Bose–Hubbard model on the chain at fixed chemical potential: moment bootstrap

Each site of the infinite chain holds any number of bosons, n = b†b. A site has 2 neighbours.
H = −Σ_⟨ij⟩ (b_i†b_j + h.c.) + 2 Σ n_i(n_i − 1) − (7/2) Σ n_i.
Bound e, the lowest energy per site over all particle numbers.

Bounds and proved ranges are rounded outwards (lower ends down, upper ends up). Gaps come from the rounded bounds.

For a first lower bound, dropping (b_i − b_j)†(b_i − b_j) ≥ 0 from every bond leaves 2n(n − 1) − (11/2)n on each site. For n = 0, 1, 2, … this convex function starts 0, −11/2, −7, −9/2, 2, so e ≥ −7.

Trial states give the upper bounds −5.199 from a mean-field product with ⟨n⟩ = 1.70 and |⟨b⟩| = 1.18; −5.327 from a product of clusters of 4 sites; −5.370, −5.404, −5.408 and −5.408 from matrix-product states of bond dimension 2, 4, 8 and 12.

The bootstrap works with the moments of a large periodic lattice's ground state, which stays a ground state when averaged over the space group, complex conjugation and the global phase. Let 1 be a neighbour of site 0, and average over the choices. Then
e = −(7/2)⟨n⟩ + 2⟨b†²b²⟩ − 2⟨b₀†b₁⟩.
Minimizing this under constraints that the ground state obeys gives a lower bound. For any operators O, the matrix ⟨O†O′⟩ is positive (positivity), and ⟨[H, O]⟩ = 0 (stationarity). As no O can lower the energy, the matrix G(O, O′) = ½⟨O†[H, O′] + O′†[H, O]⟩ is positive too (stability). For example,
G(b, b) = (7/2)⟨n⟩ − 4⟨b†²b²⟩ + 2⟨b₀†b₁⟩
G(b†, b†) = −7/2 + (9/2)⟨n⟩ + 4⟨b†²b²⟩ − 2⟨b₀†b₁⟩
G(n, n) = 2⟨b₀†b₁⟩
G(b², b²) = 3⟨b†²b²⟩ − 8⟨b†³b³⟩ + 4⟨b₀†²b₀b₁⟩
G(b†b², b†b²) = −½⟨b†²b²⟩ − (17/2)⟨b†³b³⟩ − 4⟨b†⁴b⁴⟩ + 4⟨b₀†²b₀b₁⟩ + 2⟨b₀†³b₀²b₁⟩
G(b†², b†²) = −6 + 36⟨n⟩ + 45⟨b†²b²⟩ + 8⟨b†³b³⟩ − 8⟨b₀†b₁⟩ − 4⟨b₀†²b₀b₁⟩
G(b, b†b²) = −½⟨b†²b²⟩ − 4⟨b†³b³⟩ + 2⟨b₀†²b₀b₁⟩

The first rung is positivity for the operators 1, b₀², b₀³, and b, b† and n on site 0 and its 2 neighbours. Later rungs add stationarity and stability, which grow with the moments in use, and these groups of operators with their adjoints (not counting any that the first rung has):
hops (16 operators): b_i†b_j, n_j on bonds with an end within two steps
far (24 operators): b within seven steps
two-step (6 operators): b_i†b_k for two-step paths that contain site 0
cubics (70 operators): b_i, n_i b_i, n_i b_j, b_i†b_j² on the hops' bonds
pairs (25 operators): b_i², b_i b_j there
quartics (37 operators): b_i†²b_i², b_i†²b_i b_j, n_i n_j there
integers: ⟨O†(n₀ − m)(n₀ − m − 1)O′⟩ is positive, for m = 0…3 and O of degree 2 or less
Each dual certificate is checked in interval arithmetic. Its residual is controlled by a priori bounds ⟨b†ᵏbᵏ⟩ ≤ 2.4, 3.3, 3.4, 2.9, … for k = 1, 2, …, which follow from G(bᵏ, bᵏ) ≥ 0.

Each row keeps the earlier constraints. Where there was a choice, the first column shows the gap that each candidate would leave, and the best was taken. Gaps to −5.408 are relative to the size of the best trial state's hopping energy, which is 2.90.
gap if added | added | moments | largest matrix | e ≥ | gap | seconds (other candidates excluded)
– | first rung | 7 | 4 | −7.032 | 56% | 0.02
– | stationarity and stability | 10 | 4 | −7.032 | 56% | 0.02
hops 8.6%, far 56%, two-step 38%, cubics 17%, pairs 56%, quartics 41%, integers 55% | hops | 65 | 20 | −5.656 | 8.6% | 0.06
far 8.5%, two-step 7.7%, cubics 4.8%, pairs 5.7%, quartics 3.8%, integers 8.6% | quartics | 200 | 57 | −5.517 | 3.8% | 0.2
far 3.8%, two-step 3.1%, cubics 2.8%, pairs 3.8%, integers 3.6% | cubics | 656 | 57 | −5.489 | 2.8% | 1
far 2.8%, two-step 2.5%, pairs 2.8%, integers 2.6% | two-step | 708 | 63 | −5.480 | 2.5% | 1
far 2.4%, pairs 2.4%, integers 2.3% | integers | 778 | 63 | −5.474 | 2.3% | 2
far 2.2%, pairs 2.3% | far | 883 | 63 | −5.473 | 2.2% | 3
– | pairs | 956 | 63 | −5.472 | 2.2% | 3
The last rung has 93 stationarity equations. Its gap is 5.0% without stability, 3.5% without hops, 3.1% without quartics, 3.0% without cubics, 2.6% without two-step, 2.4% without integers, 2.3% without stationarity, 2.3% without far and still 2.2% without pairs.

Some optimal moments of the first and last rungs follow. They are uncertified, and quantities at an optimum use their unrounded values. Extremizing a moment on the last rung, with the energy held below the best trial state's, proves a range for it. A dash marks a first-rung moment that isn't in e.
moment | first rung | last rung | proved range
⟨n⟩ | 1.87 | 1.73 | 1.60 to 1.85
⟨b†²b²⟩ | 1.64 | 1.75 | 1.42 to 2.08
⟨b₀†b₁⟩ | 1.87 | 1.46 | 1.32 to 1.56
⟨n₀n₁⟩ | – | 2.82 | 2.39 to 3.24
⟨b†³b³⟩ | – | 0.77 | 0.49 to 1.10
At the last optimum, G(b, b†b²)² ≤ G(b, b) G(b†b², b†b²) reads 0.115² ≤ 1.97 × 2.00. The density is strictly between 1 and 2, which excludes a Mott insulator of integer filling. In all, −5.472 ≤ e ≤ −5.408. Fitted to the last rung's moments, the operator A ≈ b₀ + 0.68n₀b₀ − 0.89 Σ_j b_j + 0.17n₀ Σ_j b_j − 0.25 Σ_j n_j b_j has ⟨A†A⟩ = 0.021 before rounding, against 1.7 for its first term alone, so its square is a nearly tight constraint.

With stationarity, stability, hops, quartics and cubics added, at other chemical potentials:
coefficient of Σ n | e ≥ | trial state's e | ⟨n⟩
−3/2 | −2.553 | −2.487 | 1.05 to 1.36
−5/2 | −3.892 | −3.815 | 1.31 to 1.62
−9/2 | −7.345 | −7.264 | 1.84 to 2.13
−11/2 | −9.459 | −9.376 | 2.10 to 2.38